The best shape of cluster for the t–J model on the face-centred cubic lattice at n = 4/5

Spin-½ electrons move on an infinite three-dimensional lattice, and the operators c are projected so that no site is doubly occupied. The bond vectors, in the lattice basis, are (1,0,0), (0,1,0), (0,0,1), (1,0,−1), (1,−1,0), (0,1,−1). Each site has twelve bonds.

  H = Σ_bonds [−t T_ij + J(S_i·S_j − (1/4) n_i n_j)],

with T_ij = Σ_σ (c†_iσ c_jσ + h.c.), n_i = n_i↑ + n_i↓ and S_i the spin at i. Here t = −1 and J = 0.4. There are n = 4/5 electrons per site, and e is the ground-state energy per site.

Which of these clusters of five sites gives the highest lower bound on e? Sites are named by position, so 100 is the site at (1,0,0).
  (a) 001 002 010 110 111
  (b) 021 110 111 112 201
  (c) 001 002 010 020 101
  (d) 001 002 010 012 101
  (e) 001 002 010 101 110
  (f) 011 012 020 101 111
  (g) 001 002 010 011 100
  (h) 001 002 010 011 101
  (i) 010 011 100 101 110

Bounds are rounded outwards (lower ones down, upper ones up), and a tiny safety margin can shift even round values. Gaps come from the printed numbers.

Averaging a ground state over the lattice's symmetries keeps its energy and gives equivalent terms equal means. So if a cluster operator h has the same total coefficient, for each type of term, as one cell of H − μ Σ n_i, then e − 0.8μ = ⟨h⟩, which is at least the lowest level λ of h over all sectors of particle number and Sᶻ. Each bound has its own best μ, and a cluster's means refer to a mixture of the lowest states of h with the right density. A cell has six bonds, so with the sites numbered as listed, equal weights are:
cluster | bonds | shape | weight of a bond | of a site
(a) | 12 13 34 45 | path | 3/2 | 1/5
(b) | 13 23 34 35 | star | 3/2 | 1/5
(c) | 12 13 15 25 34 | triangle, two dangling sites | 6/5 | 1/5
(d) | 12 13 15 24 25 | triangle, two dangling sites | 6/5 | 1/5
(e) | 12 13 14 24 35 45 | triangle, 4-ring | 1 | 1/5
(f) | 12 13 14 15 25 45 | two triangles, one dangling site | 1 | 1/5
(g) | 12 13 14 15 24 34 35 | three triangles | 6/7 | 1/5
(h) | 12 13 14 15 24 25 34 45 | five triangles | 3/4 | 1/5
(i) | 12 13 15 24 25 34 35 45 | four triangles | 3/4 | 1/5

Upper bounds come from trial states. Uncorrelated sites, filled at random, have energy −0.384. A Fermi sea with one fixed spin direction on each site (a net spin of 0.04 per site) gives e ≤ −1.1968. Separate rods holding 13/24 of the bonds, in matrix-product states of bond dimension 120, give e ≤ −1.1897. A gap is the distance from a lower bound to −1.1968, relative to the energy −0.384 + 1.1968 = 0.8128 gained over the uncorrelated sites.

Each bound is at its best μ. N lists the particle numbers in one optimal mixture, with uncertified probabilities.
cluster | equal weights | optimized weights | gap | N | seconds
(a) | −3.6569 | −3.4879 | 282% | 4 | <0.1
(b) | −3.4836 | −3.1201 | 237% | 4 | <0.1
(c) | −3.2425 | −2.8170 | 199% | 4 | 0.1
(d) | −3.3812 | −2.8137 | 199% | 4 | 0.1
(e) | −2.9737 | −2.7058 | 186% | 4 | 0.1
(f) | −3.0366 | −2.6569 | 180% | 4 | 0.2
(g) | −2.7866 | −2.6062 | 173% | 4 | 0.1
(h) | −2.6502 | −2.4255 | 151% | 4 | 0.2
(i) | −2.5167 | −2.4372 | 153% | 4 | <0.1

Cluster (h) is best after optimization, while with equal weights (i) is best. Here a cluster with more bonds always gives the better optimized bound. Reweighting helps (d) most, by 0.5675.

The weights of (a), at μ = 5.81, round to
  h = 2.56(T_12 + T_45)/2 + 3.44(T_13 + T_34)/2 + 0.63(S_1·S_2 + S_4·S_5)/2 + 1.77(S_1·S_3 + S_3·S_4)/2 + 0.23(n_1 n_2 + n_4 n_5)/2 − 0.83(n_1 n_3 + n_3 n_4)/2 − 3.17(n_1 + n_4)/2 − 1.44(n_2 + n_5)/2 − 1.2 n_3.
With 0, 1, 2, … electrons the lowest levels are about 0.00, −4.11, −6.94, −8.108, −8.136, −7.54. The proved minimum gives e ≥ −8.1359 + 5.81 × 0.8 = −3.4879.

The weights of (i), at μ = 3.74, round to
  h = 3.07(T_12 + T_13 + T_24 + T_34)/4 + 2.93(T_15 + T_25 + T_35 + T_45)/4 + 0.67(S_1·S_2 + S_1·S_3 + S_2·S_4 + S_3·S_4)/4 + 1.73(S_1·S_5 + S_2·S_5 + S_3·S_5 + S_4·S_5)/4 − 0.1(n_1 n_2 + n_1 n_3 + n_2 n_4 + n_3 n_4)/4 − 0.5(n_1 n_5 + n_2 n_5 + n_3 n_5 + n_4 n_5)/4 − 2.9(n_1 + n_2 + n_3 + n_4)/4 − 0.84 n_5.
The levels are about 0.00, −2.26, −3.97, −5.428, −5.432, −4.94. The proved minimum gives e ≥ −5.4319 + 3.74 × 0.8 = −2.4399. A separate certificate, not shown, has less rounded coefficients, and its own minimum over all particle numbers gives −2.4372.

For (h), at μ = 4.43, h is the sum over rows of the coefficient times the average of the operators.
operators | equal share | mean at equal shares (uncertified) | optimized coefficient, rounded
T_ij, total 6:
  T_12, T_15, T_24, T_45 | 1/2 | −0.47 | 3.23
  T_13, T_34 | 1/4 | −0.14 | 1.24
  T_14 | 1/8 | −0.47 | 0.92
  T_25 | 1/8 | −0.48 | 0.61
S_i·S_j, total 2.4:
  S_1·S_2, S_1·S_5, S_2·S_4, S_4·S_5 | 1/2 | 0.10 | 1.2
  S_1·S_3, S_3·S_4 | 1/4 | −0.29 | 0.06
  S_1·S_4 | 1/8 | 0.13 | 0.79
  S_2·S_5 | 1/8 | 0.13 | 0.35
n_i n_j, total −0.6:
  n_1 n_2, n_1 n_5, n_2 n_4, n_4 n_5 | 1/2 | 0.53 | −0.71
  n_1 n_3, n_3 n_4 | 1/4 | 0.71 | 0.34
  n_1 n_4 | 1/8 | 0.53 | −0.31
  n_2 n_5 | 1/8 | 0.52 | 0.08
n_i, total −4.43:
  n_1, n_4 | 2/5 | 0.76 | −2.59
  n_2, n_5 | 2/5 | 0.76 | −1.33
  n_3 | 1/5 | 0.95 | −0.51
The levels are about 0.00, −2.22, −4.73, −5.966, −5.970, −5.89. The proved minimum gives e ≥ −5.9705 + 4.43 × 0.8 = −2.4265. A separate certificate with less rounded coefficients gives −2.4255. Equal weights let ⟨S_2·S_5⟩ exceed ⟨S_1·S_3⟩ by 0.42, and the optimum brings both to about 0.03.

The gap 1.2287 of (h) splits among the terms of H by the difference of their uncertified means:
term | coefficient per site | mean in the bound | in the best trial state | part of the gap
T_ij | 6 | −0.3580 | −0.1361 | 1.331
S_i·S_j | 2.4 | 0.0345 | −0.0007 | −0.084
n_i n_j | −0.6 | 0.6000 | 0.6308 | −0.018

Two shapes can share H, each adding its own λ. Pairing (h) with (a), (b), (c), (d), (e), (f), (g) or (i) gains nothing at this precision.

Result: −2.4255 ≤ e ≤ −1.1968, a gap of 151%. The lower bound comes from the separate certificate for cluster (h).

With J tripled, the optimized bounds become (a) −5.6955, (b) −4.6001, (c) −4.0618, (d) −4.0585, (e) −4.0525, (f) −3.8829, (g) −3.8170, (h) −3.6911 and (i) −3.6236, so now (i) is best.